Magnetization curves of an Ising model on the square lattice, with J₁, J₃, J₄ and J₅

The infinite square lattice consists of the integer points (x, y), with metric R² = x² + y². Each site has a spin σ = ±1, and H = Σ J σᵢσⱼ, counting each pair once, with couplings labelled by symmetry class.

class | R² | example | pairs per site
1 | 1 | (0,0) to (1,0) | 2
3 | 4 | (0,0) to (2,0) | 2
4 | 5 | (0,0) to (2,1) | 4
5 | 8 | (0,0) to (2,2) | 2

Bound the least energy per site E₀ at each magnetization M from 0 to 1, for (J₁, J₃, J₄, J₅) = (20, 3, 1, 3) and (−8, 5, 4, −2).

With spatial averages M = ⟨σ⟩ and C = ⟨σᵢσⱼ⟩, the energy per site is E = 2J₁C₁ + 2J₃C₃ + 4J₄C₄ + 2J₅C₅. An inequality that holds in every state of a small cluster can be averaged over all the cluster's symmetry images. That makes it a linear constraint on these moments in any configuration, periodic or not. Below, a, b, c, … are the values on a cluster's sites, in order, and brackets give the classes of their pairs. Coexisting domains of two structures attain the chord between their points (M, E). Kanamori's method proves a chord to be E₀ by writing E minus the chord as a sum of nonnegative terms.

For (20, 3, 1, 3), E = 40C₁ + 6C₃ + 4C₄ + 6C₅. A search of periodic cells suggests these structures, with moments (M, C₁, C₃, C₄, C₅):
I: σ = −1 only where x + y ≡ 0 mod 2 (2-site √2×√2 cell); (0, −1, 1, −1, 1); E = −32
II: σ = −1 only where x − y ≡ 0, 2 mod 5 (5-site cell); (1/5, −3/5, 1/5, −1/5, 1/5); E = −112/5
III: σ = −1 only where 3x + 2y ≡ 0, 1, 5, 6 mod 12 (12-site cell); (1/3, −1/3, 1/6, 1/6, −1/3); E = −41/3
IV: σ = −1 only where 3x + 2y ≡ 0, 1, 5, 6 mod 13 (13-site √13×√13 cell); (5/13, −3/13, 1/13, 3/13, −3/13); E = −120/13
V: σ = −1 only where 2x − y ≡ 0, 3 mod 8 (8-site cell); (1/2, 0, 0, 1/2, 0); E = 2
VI: σ = −1 only at (0,0), (3,0), (2,1), (1,3), with periods (4,−2), (2,4) (20-site 2√5×2√5 cell); (3/5, 1/5, 1/5, 2/5, 1/5); E = 12
VII: σ = −1 only where 4x − y ≡ 0, 3 mod 14 (14-site cell); (5/7, 3/7, 3/7, 3/7, 3/7); E = 24
VIII: σ = +1 everywhere; (1, 1, 1, 1, 1); E = 56

On the pair a (0,0), b (1,0) [in class 1], L₁ = ⟨(1−a)(1−b)⟩ = 1 − 2M + C₁ ≥ 0.
On the 4-site cluster a (−1,0), b (0,0), c (1,0), d (0,2) [ab, bc in class 1; ac, bd in 3; ad, cd in 4], ⟨(a+b+c+d−1)²⟩ = 5 − 8M + 4C₁ + 4C₃ + 4C₄ ≥ 1, as the sum is odd, so L₂ = 1 − 2M + C₁ + C₃ + C₄ ≥ 0.
On a (0,0), b (1,0), c (0,1), d (1,1), e (2,2), add these lines, whose means follow the arrows:
  −(a + b + c + d) → −4M
  ab + ac + bd + cd → 4C₁
  ae → C₅
  bc − de → 0, in a further class 2, with R² = 2
Over 2⁵ states the least sum is −3, so L₃ = 3 − 4M + 4C₁ + C₅ ≥ 0.
On a (0,0), b (1,0), c (0,1), d (1,1), e (2,1), f (1,2), g (2,2), add:
  −3(a + b + c + e + f + g) − 6d → −24M
  4(ab + ac + eg + fg) + 3(bd + cd + de + df) → 28C₁
  −2(bf + ce) → −4C₃
  −3(ae + af + bg + cg) → −12C₄
  3(bc + ef) − (ad + dg) − 2(be + cf) → 0, in class 2
Over 2⁷ states the least sum is −20, so L₄ = 5 − 6M + 7C₁ − C₃ − 3C₄ ≥ 0.
Chord I–II is exact, as E − (48M − 32) = 2L₁ + 7L₂ + 6L₃ + L₄ ≥ 0.
On a (0,0), b (1,0), c (2,0), d (0,1), e (1,1), f (2,1), g (0,2), k (1,2), l (2,2), add:
  −4(b + d + f + k) − 5(a + c + g + l) → −36M
  2(ab + ad + bc + cf + dg + fl + gk + kl) → 16C₁
  2(ac + ag + cl + gl) → 8C₃
  af + ak + bg + bl + cd + ck + dl + fg → 8C₄
  2(al + cg) → 4C₅
  bd + bf + dk + fk − (ae + ce + eg + el) → 0, in class 2
Over 2⁹ states the least sum is −16, so L₅ = 4 − 9M + 4C₁ + 2C₃ + 2C₄ + C₅ ≥ 0.
Chord II–III is exact, as E − ((131/2)M − 71/2) = 9L₁ + (5/2)L₃ + L₄ + (7/2)L₅ ≥ 0.
On (0,0), (2,2) [in class 5], L₆ = ⟨(1−a)(1−b)⟩ = 1 − 2M + C₅ ≥ 0.
On the sites of L₅, add:
  −4e − 6(b + d + f + k) − 11(a + c + g + l) → −72M
  4(ab + ad + bc + cf + dg + fl + gk + kl) + 2(be + de + ef + ek) → 40C₁
  4(ac + ag + cl + gl) − 4(bk + df) → 8C₃
  −(af + ak + bg + bl + cd + ck + dl + fg) → −8C₄
  4(al + cg) → 8C₅
  bd + bf + dk + fk − (ae + ce + eg + el) → 0, in class 2
Over 2⁹ states the least sum is −40, so L₇ = 5 − 9M + 5C₁ + C₃ − C₄ + C₅ ≥ 0.
Chord III–IV is exact, as E − ((173/2)M − 85/2) = 25L₁ + (5/2)L₅ + (5/2)L₆ + L₇ ≥ 0.
On a (0,0), b (2,0), c (0,1), d (2,1), e (0,2), f (2,2) [ac, bd, ce, df in 1; ab, ae, bf, cd, ef in 3; ad, bc, cf, de in 4; af, be in 5], ⟨(a+b+c+d+e+f−3)²⟩ = 15 − 36M + 8C₁ + 10C₃ + 8C₄ + 4C₅ ≥ 1, so L₈ = 7 − 18M + 4C₁ + 5C₃ + 4C₄ + 2C₅ ≥ 0.
Chord IV–V is exact, as E − ((292/3)M − 140/3) = (100/3)L₁ + (10/3)L₆ + (4/9)L₇ + (10/9)L₈ ≥ 0.
On (0,0), (2,0) [in class 3], L₉ = ⟨(1−a)(1−b)⟩ = 1 − 2M + C₃ ≥ 0.
Chord V–VI is exact, as E − (100M − 48) = 36L₁ + 4L₆ + L₈ + L₉ ≥ 0.
On the sites of L₅, add:
  2e − 5(b + d + f + k) − 7(a + c + g + l) → −46M
  ab + ad + bc + cf + dg + fl + gk + kl → 8C₁
  2(ac + ag + cl + gl) + bk + df → 10C₃
  af + ak + bg + bl + cd + ck + dl + fg → 8C₄
  2(al + cg) → 4C₅
  bd + bf + dk + fk − (ae + ce + eg + el) → 0, in class 2
Over 2⁹ states the least sum is −20, so L₁₀ = 10 − 23M + 4C₁ + 5C₃ + 4C₄ + 2C₅ ≥ 0.
Chord VI–VII is exact, as E − (105M − 51) = 36L₁ + 4L₆ + L₉ + L₁₀ ≥ 0.
On (0,0), (2,1) [in class 4], L₁₁ = ⟨(1−a)(1−b)⟩ = 1 − 2M + C₄ ≥ 0.
Chord VII–VIII is exact, as E − (112M − 56) = 40L₁ + 6L₆ + 6L₉ + 4L₁₁ ≥ 0.

So in a field, with energy E − hM, M = 0 for 0 < h < 48, M = 1/5 for 48 < h < 131/2, M = 1/3 for 131/2 < h < 173/2, M = 5/13 for 173/2 < h < 292/3, M = 1/2 for 292/3 < h < 100, M = 3/5 for 100 < h < 105, M = 5/7 for 105 < h < 112 and M = 1 for h > 112. A linear program at fixed M also bounds E₀, starting from the range that the one-site moment leaves each term alone (Fréchet's inequalities). The table gives its bound at the M of I, II, III, IV, V, VI and VII as larger clusters are admitted, and the worst gap there, relative to the 32 by which I beats a random arrangement with the same M, which has E = 0.

M | 0 | 1/5 | 1/3 | 5/13 | 1/2 | 3/5 | 5/7 | gap
each term alone (Fréchet) | −56 | −168/5 | −56/3 | −168/13 | 0 | 56/5 | 24 | 75%
plus L on ≤ 4 sites | −48 | −144/5 | −16 | −144/13 | 0 | 56/5 | 24 | 50%
plus L on ≤ 5 sites | −36 | −24 | −16 | −144/13 | 0 | 56/5 | 24 | 13%
plus L on ≤ 6 sites | −36 | −24 | −44/3 | −124/13 | 2 | 12 | 24 | 13%
plus L on ≤ 7 sites | −32 | −112/5 | −472/33 | −1336/143 | 2 | 12 | 24 | 2.0%
plus L on ≤ 9 sites | −32 | −112/5 | −41/3 | −120/13 | 2 | 12 | 24 | 0

For (−8, 5, 4, −2), E = −16C₁ + 10C₃ + 16C₄ − 4C₅. The candidates are:
IX: σ = −1 only where x − y ≡ 0, 1, 2 mod 6 (6-site cell); (0, 1/3, −1/3, −1/3, 1/3); E = −46/3
X: σ = −1 only where x − y ≡ 0, 1 mod 5 (5-site cell); (1/5, 1/5, −3/5, −1/5, 3/5); E = −74/5
XI: σ = −1 only where 3x + 2y ≡ 0, 1, 3, 10 mod 12 (12-site cell); (1/3, 1/3, −1/3, −1/6, 1/3); E = −38/3
XII: σ = −1 only at (0,−1), (−1,0), (0,0), (2,2), with periods (3,3), (3,−3) (18-site 3√2×3√2 cell); (5/9, 5/9, 1/9, 1/9, 1/3); E = −22/3
VIII: M = 1, E = 6

On (0,0), (1,0), (2,0) [ab, bc in 1; ac in 3], (a−b+c)² ≥ 1 gives L₁₂ = 1 − 2C₁ + C₃ ≥ 0.
On (0,0), (1,0), (2,2) [ab in 1; bc in 4; ac in 5], (b+c−a)² ≥ 1 gives L₁₃ = 1 − C₁ + C₄ − C₅ ≥ 0.
On (0,0), (2,0), (1,2) [ab in 3; ac, bc in 4], (a+b+c)² ≥ 1 gives L₁₄ = 1 + C₃ + 2C₄ ≥ 0.
On a (0,−2), b (−2,0), c (−1,0), d (0,0), e (1,0), f (2,0), g (0,2), k (1,2), add:
  −(a + c + e + g) → −4M
  −(de + gk) − 2(cd + ef) − 3bc → −9C₁
  3ce + bd + df − (ad + dg) → 3C₃
  3(ac + ae + cg) + 2eg + dk + fk → 13C₄
  −(ab + af + bg + ck + fg) → −5C₅
  2ag − 2bf → 0, in a further class 9, with R² = 16
Over 2⁸ states the least sum is −10, so L₁₅ = 10 − 4M − 9C₁ + 3C₃ + 13C₄ − 5C₅ ≥ 0.
Chord IX–X is exact, as E − ((8/3)M − 46/3) = (14/3)L₁₂ + (2/3)L₁₃ + (10/3)L₁₄ + (2/3)L₁₅ ≥ 0.
On a (1,−1), b (0,0), c (1,0), d (2,0), e (0,1), f (2,1) [ac, bc, be, cd, df in 1; ab, ad, ce, cf in 2; bd, ef in 3; ae, af, bf, de in 4], ⟨(a+b−c+d+e+f−1)²⟩ = 7 − 8M − 2C₁ + 4C₃ + 8C₄ ≥ 1, so L₁₆ = 3 − 4M − C₁ + 2C₃ + 4C₄ ≥ 0.
On a (0,0), b (1,0), c (2,0), d (0,1), e (1,1), f (2,1), g (0,2), k (2,2), add:
  e − (b + d + f + g + k) → −4M
  −(ab + ad + bc + be + cf + de + ef) → −7C₁
  ag + ck + df → 3C₃
  bg + bk + dk + fg → 4C₄
  −(ak + cg) → −2C₅
  bd + bf − (eg + ek) → 0, in class 2
Over 2⁸ states the least sum is −6, so L₁₇ = 6 − 4M − 7C₁ + 3C₃ + 4C₄ − 2C₅ ≥ 0.
Chord X–XI is exact, as E − (16M − 18) = 2L₁₆ + 2L₁₇ ≥ 0.
On a (−1,−1), b (0,−1), c (1,−1), d (2,−1), e (−1,0), f (0,0), g (1,0), k (2,0), l (−1,1), m (0,1), o (1,1), p (2,1), r (−1,2), s (0,2), t (1,2), u (2,2), add:
  −2(f + g + m + o) − 8(b + c + e + k + l + p + s + t) → −72M
  −2(ab + ae + bc + bf + cd + cg + dk + ef + el + gk + kp + lm + lr + ms + op + ot + pu + rs + st + tu) − 4(fg + fm + go + mo) → −56C₁
  ac + al + bd + bm + co + dp + eg + er + fk + fs + gt + ku + lo + mp + rt + su → 16C₃
  5(bk + bl + ce + cp + es + kt + lt + ps) + 3(bo + cm + eo + fp + ft + gl + gs + km) + 2(ag + am + df + do + fr + gu + mu + or) → 80C₄
  −2(bp + cl + et + ks) − 3(ao + dm + fu + gr) → −20C₅
  2(be + ck + ls + pt) − (af + dg + mr + ou) − 2(fo + gm) → 0, in class 2
  2(bt + cs + ep + kl) − (ak + as + br + cu + de + dt + lu + pr) → 0, in a further class 7, with R² = 10
Over 2¹⁶ states the least sum is −68, so L₁₈ = 17 − 18M − 14C₁ + 4C₃ + 20C₄ − 5C₅ ≥ 0.
Chord XI–XII is not proved: E − (24M − 354/17) = (72/17)L₉ + (16/17)L₁₁ + (38/17)L₁₂ + (4/17)L₁₇ + (12/17)L₁₈ ≥ 0 falls 8/51 short, at moments (9/17, 9/17, 1/17, 1/17, 5/17) for which no structure was found.
Chord XII–VIII is exact, as E − (30M − 24) = 3L₉ + 8L₁₁ + L₁₂ + 2L₁₇ ≥ 0.
So M = 0 for 0 < h < 8/3, M = 1/5 for 8/3 < h < 16 and M = 1 for h > 30. This leaves out the structures next to an unproved chord. At M = 0 the linear program's bound, with Fréchet's inequalities always kept, drops from −46/3 to −124/7 without L₁₂, −31/2 without L₁₃, −754/45 without L₁₄ and −16 without L₁₅. No other single L matters there.

The searches whose results were kept took 2 s.